Josephson array at offset charge 1/2 on the two-leg ladder: moment bootstrap

On the infinite two-leg ladder, each site has a phase θ and an integer charge n = −i∂/∂θ. A site has 2 leg bonds and 1 rung bond. With ν = n − 1/2 and θ_ij = θ_i − θ_j,
H = ½ Σ ν_i² − (1/8) Σ_leg cos θ_ij − (1/16) Σ_rung cos θ_ij.
Bound the ground-state energy per site, e.

Bounds and proved ranges are rounded outwards (lower ends down, upper ends up). Gaps come from the rounded bounds.

A first lower bound is an uncertainty relation. Let C + iS = (1/8) Σ_leg exp i(θ − θ_j) + (1/16) exp i(θ − θ_rung) around a site, so that C² + S² ≤ 25/256. For A = ν − i(0.8)S, A†A ≥ 0 reads ν² ≥ 0.8C − 0.64S². A site's energy is at least ½ν² − ½C ≥ 0.32C² − 0.1C − 1/32, so e ≥ −5/128. Using instead ν² ≥ 1/4 and C ≤ 5/16 gives −1/32.

Trial states give the upper bounds 0.0795 from a mean-field product with ⟨n⟩ = 0.50 and |⟨exp iθ⟩| = 0.58; 0.0750 from a product of clusters of 4 sites; 0.0757, 0.0728, 0.0719 and 0.0718 from matrix-product states of bond dimension 2, 4, 8 and 12.

The bootstrap works with the moments of a large periodic lattice's ground state, which stays a ground state when averaged over the space group, complex conjugation, the global phase and (θ, ν) → (−θ, −ν). Let 1 be a neighbour of site 0 across a leg bond and 2 be a neighbour across a rung bond, with a prime for another such neighbour, and average over the choices. Products are Weyl-ordered. Then
e = ½⟨ν²⟩ − (1/8)⟨cos(θ₀ − θ₁)⟩ − (1/32)⟨cos(θ₀ − θ₂)⟩.
Minimizing this under constraints that the ground state obeys gives a lower bound. For any operators O, the matrix ⟨O†O′⟩ is positive (positivity), and ⟨[H, O]⟩ = 0 (stationarity). As no O can lower the energy, the matrix G(O, O′) = ½⟨O†[H, O′] + O′†[H, O]⟩ is positive too (stability). For example,
⟨[H, ν₀ exp i(θ₀ − θ₁)]⟩ = −1/16 − (1/16)⟨cos(θ₁ − θ₁′)⟩ − (1/32)⟨cos(θ₁ − θ₂)⟩ − ⟨ν₀ν₁ cos(θ₀ − θ₁)⟩ + ⟨ν₀² cos(θ₀ − θ₁)⟩ + (1/16)⟨cos(2θ₀ − 2θ₁)⟩ + (1/16)⟨cos(2θ₀ − θ₁ − θ₁′)⟩ + (1/32)⟨cos(2θ₀ − θ₁ − θ₂)⟩ = 0
⟨[H, ν₀ exp i(θ₀ − θ₂)]⟩ = −1/32 − (1/8)⟨cos(θ₁ − θ₂)⟩ − ⟨ν₀ν₂ cos(θ₀ − θ₂)⟩ + ⟨ν₀² cos(θ₀ − θ₂)⟩ + (1/32)⟨cos(2θ₀ − 2θ₂)⟩ + (1/8)⟨cos(2θ₀ − θ₁ − θ₂)⟩ = 0
G(ν, ν) = (1/8)⟨cos(θ₀ − θ₁)⟩ + (1/32)⟨cos(θ₀ − θ₂)⟩
G(exp(iθ), exp(iθ)) = 1/2
G(ν exp(iθ), ν exp(iθ)) = 1/8 + (3/2)⟨ν²⟩ + (1/8)⟨cos(θ₀ − θ₁)⟩ + (1/32)⟨cos(θ₀ − θ₂)⟩
G(exp(iθ), ν exp(iθ)) = 1/4 + ⟨ν²⟩

The first rung is positivity for the operators 1, ν₀, and ν_j and exp ±iθ_0j for the 3 neighbours j of site 0. Later rungs add stationarity and stability, which grow with the moments in use, and these groups of operators (not counting any that the first rung has):
phases (28 operators): exp iθ within seven steps
far (48 operators): ν and exp iθ_ij on bonds with an end within three steps
two-step (14 operators): exp iθ_ik for two-step paths ijk that contain site 0
doubles (24 operators): exp 2iθ_ij on bonds at site 0, and exp ±i(θ_ji + θ_jk) for paths ijk that contain site 0
kicks (20 operators): exp iθ_i times 1, ν_i, ν_j or exp iθ_ij on the same bonds
currents (12 operators): ν_i exp ±iθ_ij there
integers: ⟨O†N(N − 1)O′⟩ is positive for phase factors O, as N = n₀ or n₀ + n_j is a whole number
Each dual certificate is checked in interval arithmetic. Its residual is controlled by a priori bounds from ⟨ν²⟩ ≤ 0.57, which holds because e is at most the energy of n = 0.

Each row keeps the earlier constraints. Where there was a choice, the first column shows the gap that each candidate would leave, and the best was taken. Gaps to 0.0718 are relative to the best trial state's gain over the state n = 0, which is 1/8 − 0.0718 = 0.0532.
gap if added | added | moments | largest matrix | e ≥ | gap | seconds (other candidates excluded)
– | first rung | 13 | 11 | −0.0288 | 189% | 0.01
phases 189%, far 183%, two-step 174%, doubles 168%, kicks 158%, currents 159%, integers 86%, stationarity 189%, stability 189% | integers | 56 | 11 | 0.0260 | 86% | 0.02
phases 86%, far 78%, two-step 75%, doubles 65%, kicks 35%, currents 35%, stationarity 85%, stability 86% | currents | 63 | 23 | 0.0533 | 35% | 0.03
phases 29%, far 27%, two-step 21%, doubles 30%, kicks 29%, stationarity 35%, stability 33% | two-step | 147 | 37 | 0.0608 | 21% | 0.06
phases 21%, far 19%, doubles 20%, kicks 21%, stationarity 21%, stability 21% | far | 258 | 85 | 0.0617 | 19% | 0.2
phases 19%, doubles 18%, kicks 19%, stationarity 18%, stability 19% | doubles | 430 | 109 | 0.0624 | 18% | 0.4
phases 18%, kicks 18%, stationarity 17%, stability 17% | stationarity | 430 | 109 | 0.0629 | 17% | 0.3
phases 17%, kicks 17%, stability 16% | stability | 586 | 109 | 0.0632 | 16% | 0.8
phases 16%, kicks 16% | kicks | 586 | 109 | 0.0633 | 16% | 0.9
– | phases | 816 | 109 | 0.0637 | 15% | 1
The last rung has 111 stationarity equations. Its gap is 152% without integers, 17% without currents, 16% without kicks, 16% without phases, 16% without two-step, 16% without doubles and still 15% without any one of far, stationarity or stability.

Some optimal moments of the first and last rungs follow. They are uncertified, and quantities at an optimum use their unrounded values. Extremizing a moment on the last rung, with the energy held below the best trial state's, proves a range for it. A dash marks a first-rung moment that isn't in e.
moment | first rung | last rung | proved range
⟨ν²⟩ | 0.046 | 0.261 | 0.253 to 0.286
⟨cos(θ₀ − θ₁)⟩ | 0.33 | 0.44 | 0.33 to 0.47
⟨cos(θ₀ − θ₂)⟩ | 0.32 | 0.39 | 0.05 to 0.50
⟨ν₀ν₁⟩ | – | −0.08 | −0.16 to 0.05
⟨cos(2θ₀ − 2θ₁)⟩ | – | 0.01 | −0.04 to 0.08
At the last optimum, G(exp(iθ), ν exp(iθ))² ≤ G(exp(iθ), exp(iθ)) G(ν exp(iθ), ν exp(iθ)) reads 0.511² ≤ 0.500 × 0.584. In all, 0.0637 ≤ e ≤ 0.0718.

With integers, currents, two-step, far and doubles added, at other Josephson couplings:
factor | e ≥ | trial state's e | ⟨ν²⟩
1/4 | 0.1104 | 0.1132 | 0.2499 to 0.2600
1/2 | 0.0951 | 0.1003 | 0.249 to 0.274
2 | −0.012 | 0.005 | 0.25 to 0.39
4 | −0.184 | −0.157 | 0.27 to 0.55